A ±J spin glass on the square lattice, repeating every 24 sites

The infinite square lattice consists of the integer points (x, y), with metric R² = x² + y². Spins σ = ±1 have H = −Σ J σσ′, with bonds on the pairs at R² = 1. The couplings have periods (6,0) and (0,4). Counting x from 0 along each row, the rows y = 0 to 3 of a cell are abcdef, ghijkl, mnopqr, stuvwx. Two letters name a bond, which may cross into the next cell. Unless listed, J = 1.

Sample 1: J = −1 on bc, bt, dv, ek, fl, gh, hn, jk.
Sample 2: J = −1 on af, ag, cd, cu, dj, ek, gh, kl, ou, tu, vw, wx.
Sample 3: J = −1 on as, bh, ci, fx, hn, lr, mn, op.
Sample 4: J = −1 on ek, ew, gl, gm, kq, mn, nt, pq, rx.

Bound each sample's ground-state energy per cell, E₀, over all configurations of the infinite lattice.

Per cell, E = −S + 2W, where S is the sum of the strengths |J|, and W is that sum over the broken (positive) terms. A loop with a negative product of J is frustrated: it must break a bond. If such loops are weighted so that those through each term add to at most its strength, their total weight is at most W. Those tried here repeat no letter, and loops must close in the infinite lattice.

Sample 1 has S = 48. Its shortest candidates have 4 terms (abhg, abts, aflg, bcih, cdvu, dewv, hion, jkqp), and the best weights give W ≥ 5. Breaking ab, ag, dv, hi, jk in every cell would pay for these, but gives dekqpj no break. Allowing up to 6, 8 terms (30, 120 candidates) gives 16/3, 6.
The certificate puts weight 1 on abts, aflg, bcih, cdvu, dekqpoij, jklrqwvp. So E₀ ≥ −48 + 2·6 = −36.
Setting σ = +1 only on b, h, k breaks ab, dv, fl, hi, kl, kq, so W = 6 and E₀ = −36. The shortest loops proved 83% of W. A ground state can break terms with spare strength only at zero density, and here these are ef, ew, fx, gh, gm, hn, mn, mr, ms, no, nt, ou, rx, sx, tu, wx.

Sample 2 has S = 48. Its shortest candidates have 4 terms (afxs, dewv, efxw, ghnm, klrq, opvu, pqwv, qrxw), and the best weights give W ≥ 5. Breaking fx, gh, op, qr, vw in every cell would pay for these, but gives abhnmg no break. Allowing up to 6, 8 terms (26, 110 candidates) gives 16/3, 6.
The certificate puts weight 1 on afxs, dewv, opvu, qrxw, abhnmrlg, ghiontsm. So E₀ ≥ −48 + 2·6 = −36.
Setting σ = +1 only on d, e, f, g, l, u, v breaks ew, fx, gm, lr, pv, wx, so W = 6 and E₀ = −36. The shortest loops proved 83% of W. Strength is spare on bc, bt, cd, ci, cu, dj, ef, ek, fl, ij, jk, jp, kl, kq, pq, tu.

Sample 3 has S = 48. Its shortest candidates have 4 terms (abhg, abts, cdji, efxw, glrm, hion, ijpo, klrq, mnts, opvu), and the best weights give W ≥ 7. Breaking ab, cd, ef, io, lr, mn, ou in every cell would pay for these, but gives cijdvu no break. Allowing up to 6, 8 terms (38, 128 candidates) gives 22/3, 8.
The certificate puts weight 1 on abhg, cdji, glrm, hion, mnts, opvu, afewqrxs, deklfxwv. So E₀ ≥ −48 + 2·8 = −32.
Setting σ = +1 on the whole cell breaks as, bh, ci, fx, hn, lr, mn, op, so W = 8 and E₀ = −32. The shortest loops proved 88% of W. Strength is spare on bc, bt, cu, jk, jp, kq, pq, tu.

Sample 4 has S = 48. Its shortest candidates have 4 terms (aflg, dekj, dewv, eflk, efxw, klrq, mrxs, nout, pqwv, qrxw), and the best weights give W ≥ 7.
The certificate puts weight 1 on aflg, dekj, efxw, klrq, mrxs, nout, pqwv. So E₀ ≥ −48 + 2·7 = −34.
Setting σ = +1 only on k, l, m, r breaks ew, fl, jk, ms, nt, pq, qr, so W = 7 and E₀ = −34. Strength is spare on ab, as, bc, bh, bt, cd, ci, cu, dv, gh, gm, hi, hn, ij, io, jp, mn, op, st, uv.

All this took 0.3 s, with the cell's loops already listed.